Exactly solvable pieces for the spin-1/2 Heisenberg model on a partly bond-decorated triakis triangular lattice, J = (1/4, 1, 1)

Spins 1/2 sit on the infinite triakis triangular lattice with an extra site on each bond of one kind. Its 2D cell has nine sites (A, B1, B2, C1 to C6), and A(1,0) is A shifted by (1,0) cells. Each cell's 15 bonds form three symmetry classes:
class 1, J₁ = 1/4: A–A(1,0), A–A(0,1), A–A(1,−1) (original bonds, making a connected net)
class 2, J₂ = 1: A–C1, A–C2, A–C3, A–C4, A–C5, A–C6 (making six-arm stars)
class 3, J₃ = 1: B1–C1, B1–C2(−1,0), B1–C3(0,−1), B2–C4, B2–C5(1,0), B2–C6(0,1) (making three-arm stars)
H = Σ J Sᵢ·Sⱼ counts each bond once, with ħ = 1. Bound the ground-state energy per site, e.

Decimal bounds are rounded outwards (lower ones down, upper ones up). Gaps and percentages come from the printed numbers.

Let cₖ be the mean of ⟨S·S⟩ over class k. The classes have 1/3, 2/3 and 2/3 bonds per site, so e = (1/12)c₁ + (2/3)c₂ + (2/3)c₃. An operator inequality on a small piece, averaged over its symmetry copies, constrains c₁, c₂ and c₃ in any state. Minimizing e under such constraints gives a lower bound. A piece's sites are numbered as listed, and a sum of spins shares its letter with its quantum number.

Single bonds allow −3/4 ≤ c₁, c₂, c₃ ≤ 1/4, so e ≥ −17/16, with the optimum c = (−3/4, −3/4, −3/4).

Stars.
(a) On the three-arm star {B1, C1, C2(−1,0), C3(0,−1)}, K = S₂+S₃+S₄ and T = S₁+K give S₁·K = (1/2)T(T+1) − (1/2)K(K+1) − 3/8, with minimum −5/4 at (K, T) = (3/2, 1) (next −3/4 at (1/2, 0), then 1/4 at (1/2, 1)). Its three bonds of class 3 give 3c₃ ≥ −5/4, which the last optimum's −9/4 violates.
(b) On the six-arm star {A, C1, C2, C3, C4, C5, C6}, K = S₂+…+S₇ and T = S₁+K give S₁·K = (1/2)T(T+1) − (1/2)K(K+1) − 3/8, with minimum −2 at (K, T) = (3, 5/2) (next −3/2 at (2, 3/2), then −1 at (1, 1/2)). Its six bonds of class 2 give 6c₂ ≥ −2, which the last optimum's −9/2 violates.
(c) On the twelve-arm star {A, C1, C2, C3, C4, C5, C6, A(1,0), A(−1,0), A(0,1), A(0,−1), A(1,−1), A(−1,1)}, K = S₂+…+S₁₃ and T = S₁+K give S₁·K = (1/2)T(T+1) − (1/2)K(K+1) − 3/8, with minimum −7/2 at (K, T) = (6, 11/2) (next −3 at (5, 9/2), then −5/2 at (4, 7/2)). Its six class-1 and six class-2 bonds give 6c₁ + 6c₂ ≥ −7/2, which the last optimum's −9 violates.
By (a), (b) and (c), e = (2/9)(3c₃) + (7/72)(6c₂) + (1/72)(6c₁ + 6c₂) ≥ −5/18 − 7/36 − 7/144 = −25/48, now at c = (−1/4, −1/3, −5/12).

Simplices.
(d) On the triangle {A, A(1,0), A(0,1)}, T = S₁+S₂+S₃ gives S₁·S₂ + S₁·S₃ + S₂·S₃ = (1/2)T(T+1) − 9/8, with minimum −3/4 at T = 1/2 (next 3/4 at 3/2). Its three bonds of class 1 give 3c₁ ≥ −3/4, which the last optimum's −3/4 just meets.
They gain nothing, as c = (−1/4, −1/3, −5/12) still satisfies the one inequality kept for these pieces.

Complete multipartite pieces gain nothing, as c = (−1/4, −1/3, −5/12) still satisfies the one inequality kept for these pieces: 4c₁ ≥ −2, from equal weights on the square {A, A(1,0), A(0,1), A(1,−1)} (opposite corners first).

Pieces with weighted inner bonds.
(e) On the three-triangle windmill {A, A(1,0), A(0,1), A(−1,0), A(−1,1), A(0,−1), A(1,−1)}, K = S₂+S₃, L = S₄+S₅, M = S₆+S₇, N = K+L+M and T = S₁+N give 2S₁·N + S₆·S₇ + S₄·S₅ + S₂·S₃ = T(T+1) − N(N+1) + (1/2)M(M+1) + (1/2)L(L+1) + (1/2)K(K+1) − 3, with minimum −13/4 at (K, L, M, N, T) = (0, 0, 1, 1, 1/2), (0, 1, 1, 2, 3/2) and (1, 1, 1, 3, 5/2) (next −9/4), up to swapping like groups of sites. Its nine bonds of class 1, counted with their weights, give 15c₁ ≥ −13/4, which the last optimum's −15/4 violates.
By (a), (b) and (e), e = (2/9)(3c₃) + (1/9)(6c₂) + (1/180)(15c₁) ≥ −5/18 − 2/9 − 13/720 = −373/720, now at c = (−13/60, −1/3, −5/12).

Trial states give upper bounds.
Put C1, C2, C3, C4, C5 and C6 down and A, B1 and B2 up in every cell. Then 0 of 3, 6 of 6 and 6 of 6 bonds are antiparallel, so c = (1/4, −1/4, −1/4) and e ≤ −5/16 = −0.3125.
On each antiparallel bond, with i up and j down, now apply exp(−2iθ SˣᵢSʸⱼ), and write s = sin θ, u = cos θ. These gates commute, and a partner of spin S shortens a site's mean spin by u^(2S). Summing 2S over a site's partners gives m = 6 (A), 3 (B1, B2) and 2 (C1, C2, C3, C4, C5, C6). With g = uᵐ⁻¹, a gated bond's ⟨S·S⟩ is multiplied by gᵢgⱼ + s(gᵢ + gⱼ), and any other's by u^(2S) for each partner that its ends don't share:
  c₁ = (1/4)u¹²
  c₂ = −(1/4)u⁶ − (1/4)su − (1/4)su⁵
  c₃ = −(1/4)u³ − (1/4)su − (1/4)su²
At s = 0.36, c ≈ (0.1087, −0.3124, −0.3653) and e ≤ −0.4427.
Or isolate the two-arm star {A, C2, C3}, the bond {B1, C1} and the three-arm star {B2, C4, C5(1,0), C6(0,1)}, repeated in every cell. Rotation-averaged ground states make all other bonds vanish. On {A, C2, C3}, K = S₂+S₃ and T = S₁+K give S₁·K = (1/2)T(T+1) − (1/2)K(K+1) − 3/8, with minimum −1 at (K, T) = (1, 1/2). On {B2, C4, C5(1,0), C6(0,1)}, the levels are those of (a). So e ≤ (−1 − 3/4 − 5/4)/9 = −1/3 < −0.3333.

Each row keeps the pieces above it, except in the last column. Gaps run from the exact fractions above to the −0.4427 of the gated state, relative to its magnitude.
pieces added | inequalities kept for these pieces (the strongest for each left side) | e ≥ | gap | e ≥ from these and single bonds
single bonds | 6 | −1.0625 | 140% | −1.0625
stars | 9 | −0.5209 | 18% | −0.5209
simplices | 1 | −0.5209 | 18% | −1.0209
complete multipartite pieces | 1 | −0.5209 | 18% | −1.0417
pieces with weighted inner bonds | 10 | −0.5181 | 17% | −0.9959
The last column also rests on:
  5c₁ + 4c₂ ≥ −11/4, from weights 2 (1–2, 1–3, 1–4, 1–5) and 1 (4–5) on the 5-site piece {A, C1, C2, A(1,0), A(0,1)}
  for simplices, e = (2/3)c₂ + (2/3)c₃ + (1/36)(3c₁) ≥ −1/2 − 1/2 − 1/48 = −49/48
  for complete multipartite pieces, e = (2/3)c₂ + (2/3)c₃ + (1/48)(4c₁) ≥ −1/2 − 1/2 − 1/24 = −25/24
  for pieces with weighted inner bonds, e = (3/5)c₂ + (2/3)c₃ + (1/60)(5c₁ + 4c₂) ≥ −9/20 − 1/2 − 11/240 = −239/240
Of the inequalities kept in all rows together, 14 aren't printed above, as no bound in the table needs them.

So −0.5181 ≤ e ≤ −0.4427. The gated state leaves slack 0.1541 in (a), 0.1256 in (b) and 4.8805 in (e). Multiplied by 2/9, 1/9 and 1/180, that is 45%, 19% and 36% of the gap of 0.0754. With e ≤ −0.4427, single bonds and the lettered inequalities force c₁ ≥ −0.217; −0.334 ≤ c₂ ≤ −0.220; −0.417 ≤ c₃ ≤ −0.303. Separable pairs have c₃ ≥ −1/4, so there are entangled bonds in class 3.